Rotational levels of ¹²C⁸⁰Se up to J = 80

For the ¹Σ⁺ state of ¹²C⁸⁰Se, let ρ = r/(1.694 Å) > 0 be the scaled bond length and z = 1 − 1/ρ. At rotational quantum number J, in cm⁻¹,

H_J = 0.5631(−d²/dρ² + J(J + 1)/ρ²) + V, V = 470100z² − 458000z³ − 674000z⁴ − 109000z⁵ + 17000000z⁶.

The constant B = 0.5631 belongs to the reduced mass 10.433 u. V was fitted to CCSD(T)/def2-TZVPP energies from 1.48 to 1.98 Å (rms error 4 cm⁻¹ about its unrounded minimum) and made to keep a single well outside that range; the rounded numbers define H_J.

Bound the lowest eigenvalue E(J) for J ≤ 80, and the rotational constant B₀ = 0.5631⟨1/ρ²⟩ of the J = 0 state. All claims are about this model, not about experiment.

Bounds, including the coefficients of linear ones, the range of B₀'s percentage change and any figure marked "at least", are rounded outwards (lower ones down, upper ones up). Gaps and percentages come from the printed numbers.

By Sturm's theorem V ≥ 376200(z − 0.0003)² − 0.2 for all z < 1. The right side is Kratzer's potential, 376200/ρ² − 752174.3/ρ + 375974.1. Its 1/ρ² term joins the centrifugal one, leaving a Coulomb problem at any J. With g = 376200/0.5631 = 668087.373 and n = ½ + √(g + (J + ½)²),

E(J) ≥ 376200·0.9997²·(1 − g/n²) − 0.2.

At J = 0, n = 817.866273 and E ≥ 459; at J = 80, n = 821.820658 and E ≥ 4064. The curve 376000(z − 0.0003)² − 1, also under V and with its own g = 667732.197, gives a lower bound β on the next level when n is raised by 1.

Trial functions ρ^p exp(−bρ) have rational moments. For J = 0 take p = 911.7 and b = 910, so that (1823.4 − k)⟨zᵏ⁺¹⟩ = (3.4 − 2k)⟨zᵏ⟩ + k⟨zᵏ⁻¹⟩ and ⟨z⟩ = 0.00186, ⟨z²⟩ = 0.000550159, ⟨z³⟩ = 1.87×10⁻⁶, ⟨z⁴⟩ = 9.04×10⁻⁷, ⟨z⁵⟩ = 1.82×10⁻⁹ and ⟨z⁶⟩ = 2.48×10⁻⁹. The kinetic energy is 0.5631·910²/1822.4 = 255.873 and ⟨V⟩ = 258.630 − 0.855 − 0.609 − 0.0002 + 0.042. The sum ε, rounded up below, is an upper bound, and with the variance σ² Temple's lower bound is ε − σ²/(β − ε).

J | Kratzer's bound | p | b | ε | σ² | β | Temple's bound
0 | 459 | 911.7 | 910 | 513.09 | 208 | 1374 | 512.83
20 | 695 | 912.2 | 910 | 748.70 | 207 | 1609 | 748.45
40 | 1378 | 909.5 | 906 | 1431.75 | 211 | 2290 | 1431.49
60 | 2504 | 907.7 | 902 | 2558.27 | 214 | 3412 | 2558.01
80 | 4064 | 904.8 | 896 | 4121.70 | 217 | 4966 | 4121.44

At J = 80 the gap between the bounds, relative to the rotational energy 3609, is 1.6% with Kratzer's curve (200 ms) and 0.0072% with Temple's (60 ms, given β). Mixing in the powers ρ^(p−2) to ρ^(p+2) gives [4121.62638, 4121.62646], or 2.2×10⁻⁶% (3 ms, given β, p and b), and with ρ^(p−4) to ρ^(p+4) the gap is 2.8×10⁻⁷% (6 ms). Those nine functions give 513.01267 ≤ E(0) ≤ 513.01268, 748.62671 ≤ E(20) ≤ 748.62672, 1431.67542 ≤ E(40) ≤ 1431.67543, 2558.19596 ≤ E(60) ≤ 2558.19597 and 4121.62644 ≤ E(80) ≤ 4121.62645.

H_J is linear in λ = J(J + 1), so E is a minimum of linear functions and concave in λ. It lies above the chord from λ = 0 to 6480, and below the line given by the J = 0 trial function, whose ⟨1/ρ²⟩ is 1820²/(1823.4·1822.4). For all 81 values of J at once,

513.01 + 0.556884λ ≤ E(J) ≤ 513.09 + 0.56131λ.

At J = 40 (λ = 1640) this reads 1426.29976 ≤ E ≤ 1433.6384. The chord loses 5.4 there, against 54 for Kratzer's curve.

B₀ is the slope at λ = 0, so it lies between the slopes of the chords on either side. The operator is just as well defined for the unphysical λ = ±¼. Thirteen functions give E ≥ 512.872353970 at λ = −¼, E ≤ 513.012671527 at 0 and E ≥ 513.152988997 at ¼, so 0.56126988 ≤ B₀ ≤ 0.56127023. Zero-point motion thus changes the rotational constant of ¹²C⁸⁰Se by −0.3251% to −0.3249%. Dunham's first-order estimate, with ω = 2√(0.5631·470100) and a₁ = −458000/470100 − 2, is B + 3B²(1 + a₁)/ω = 0.56127493, too high by at least 4.7×10⁻⁶.

Concavity also makes the rigid rotor E(0) + B₀λ an upper bound. Its certified excess, beside the usual centrifugal estimate (0.5631²/470100)λ², is:

J | excess | estimate
20 | [0.11929, 0.11947] | 0.118981
40 | [1.81984, 1.82044] | 1.81413
60 | [9.0644, 9.0658] | 9.0353
80 | [28.4150, 28.4174] | 28.3224

At J = 80 the estimate is too low by at least 0.092.

Gaps and ratios use the printed bounds unless stated. Intermediate decimals and uncertified values are each rounded from full precision.